An electron in a layer with an electric field: local-energy bounds

In effective atomic units, H = −½ d²/dz² + 5z acts in the 1D continuum region 0 < z < 2, with ψ = 0 on both walls. The electric force is 5, towards the left wall. Bound E, the lowest level, from both sides.

Bounds, including intermediate ones, are rounded outwards (lower ones down, upper ones up). Gaps and shortfalls come from the printed numbers.

Since 5z ≥ 0, and the lowest level without it is at least 1.233, E ≥ 1.233.

Put z = 2x and write ψ = f(x). On 0 < x < 1,
  Hf = [−f″ + 80x f]/8.
The boundary conditions are f(0) = 0 and f(1) = 0. If f > 0 inside, E lies between the extremes of the local energy e = Hf/f (Barta). For e to stay finite, f needs f″(0) = 0 and f″(1) = 0.

For f = a₀ + a₁x + a₂x² + a₃x³ + a₄x⁴ that means a₀ = 0, a₂ = 0, a₀ + a₁ + a₂ + a₃ + a₄ = 0 and a₂ + 3a₃ + 6a₄ = 0, so f = x − 2x³ + x⁴ = x(1 − x)(1 + x − x²). Then e = (3 + 20x + 20x² − 20x³)/(2 + 2x − 2x²), which is least at x = 0 and greatest at x = 1, so 1.5 ≤ E ≤ 11.5.

Degree 6 allows:
  f = x(1 − x)(4 + 4x − 22x² + 21x³ − 6x⁴) = 4x − 26x³ + 43x⁴ − 27x⁵ + 6x⁶,
  f′ = 4 − 78x² + 172x³ − 135x⁴ + 36x⁵,
  f″ = −156x + 516x² − 540x³ + 180x⁴,
  8·Hf = 156x − 196x² + 540x³ − 2260x⁴ + 3440x⁵ − 2160x⁶ + 480x⁷,
  e = (39 − 10x + 125x² − 440x³ + 420x⁴ − 120x⁵)/(8 + 8x − 44x² + 42x³ − 12x⁴).
Expand both polynomials in x^j(1 − x)^(5 − j):
j | numerator | denominator | ratio
0 | 39 | 8 | 4.88
1 | 185 | 48 | 3.85
2 | 475 | 68 | 6.99
3 | 265 | 38 | 6.97
4 | 70 | 12 | 5.83
5 | 14 | 2 | 7.00
The denominators are positive, so f has no other zero and e is a weighted mean of the ratios. Rows 1 and 5 prove 3.85 ≤ E ≤ 7.00. Subdivision sharpens that to 4.62 ≤ E ≤ 7.00, with e least near x = 0.10.

Degree 10 does better:
  f = x(1 − x)(7 + 7x − 44x² − 2x³ + 159x⁴ − 253x⁵ + 184x⁶ − 67x⁷ + 10x⁸) = 7x − 51x³ + 42x⁴ + 161x⁵ − 412x⁶ + 437x⁷ − 251x⁸ + 77x⁹ − 10x¹⁰,
  f′ = 7 − 153x² + 168x³ + 805x⁴ − 2472x⁵ + 3059x⁶ − 2008x⁷ + 693x⁸ − 100x⁹,
  f″ = −306x + 504x² + 3220x³ − 12360x⁴ + 18354x⁵ − 14056x⁶ + 5544x⁷ − 900x⁸,
  8·Hf = 306x + 56x² − 3220x³ + 8280x⁴ − 14994x⁵ + 26936x⁶ − 38504x⁷ + 35860x⁸ − 20080x⁹ + 6160x¹⁰ − 800x¹¹,
  e = (153 + 181x − 1429x² + 2711x³ − 4786x⁴ + 8682x⁵ − 10570x⁶ + 7360x⁷ − 2680x⁸ + 400x⁹)/(28 + 28x − 176x² − 8x³ + 636x⁴ − 1012x⁵ + 736x⁶ − 268x⁷ + 40x⁸).
Expand both polynomials in x^j(1 − x)^(9 − j):
j | numerator | denominator | ratio
0 | 153 | 28 | 5.464
1 | 1558 | 280 | 5.564
2 | 5527 | 1056 | 5.234
3 | 10628 | 1896 | 5.605
4 | 10885 | 1988 | 5.475
5 | 7350 | 1376 | 5.342
6 | 3491 | 648 | 5.387
7 | 1114 | 204 | 5.461
8 | 216 | 40 | 5.400
9 | 22 | 4 | 5.500
Rows 2 and 3, rounded outwards, prove 5.233 ≤ E ≤ 5.606. Subdivision sharpens that to 5.416 ≤ E ≤ 5.500, with e least near x = 0.73.

The next level is Δ ≈ 4.67 higher. Polynomials fitted to flatten e about a numerical solution's energy, checked exactly, give:
degree | lower | upper | gap/Δ | seconds
6 | 5.02 | 5.88 | 0.18 | 0.009
8 | 5.28 | 5.58 | 0.064 | 0.01
10 | 5.433 | 5.455 | 0.0047 | 0.01
12 | 5.44356 | 5.44415 | 1.3e-4 | 0.02
15 | 5.4438539 | 5.4438589 | 1.1e-6 | 0.06
18 | 5.443856390 | 5.443856417 | 5.8e-9 | 0.03

At E ≈ 5.444 the eigenfunction's series begins x − 7.26x³ + 6.67x⁴ + 15.8x⁵, and f/7 begins x − 7.29x³ + 6x⁴ + 23x⁵. The printed f of degree 10 has ⟨z⟩ ≈ 0.7109, against 0.7117 for the eigenfunction (both uncertified). Its bounds are 0.018 Δ apart, while its mean energy is only 2.1e-6 Δ above E (from unrounded values). The comparison bound falls short of the best upper bound by 0.90 Δ (potential's minimum).

The lowest level of H + gz is concave in g, with slope ⟨z⟩. Local-energy bounds put it above 5.51483 at g = 0.1, above 5.37248 at g = −0.1 and below 5.44386 at g = 0. The two chords give 0.7097 ≤ ⟨z⟩ ≤ 0.7138.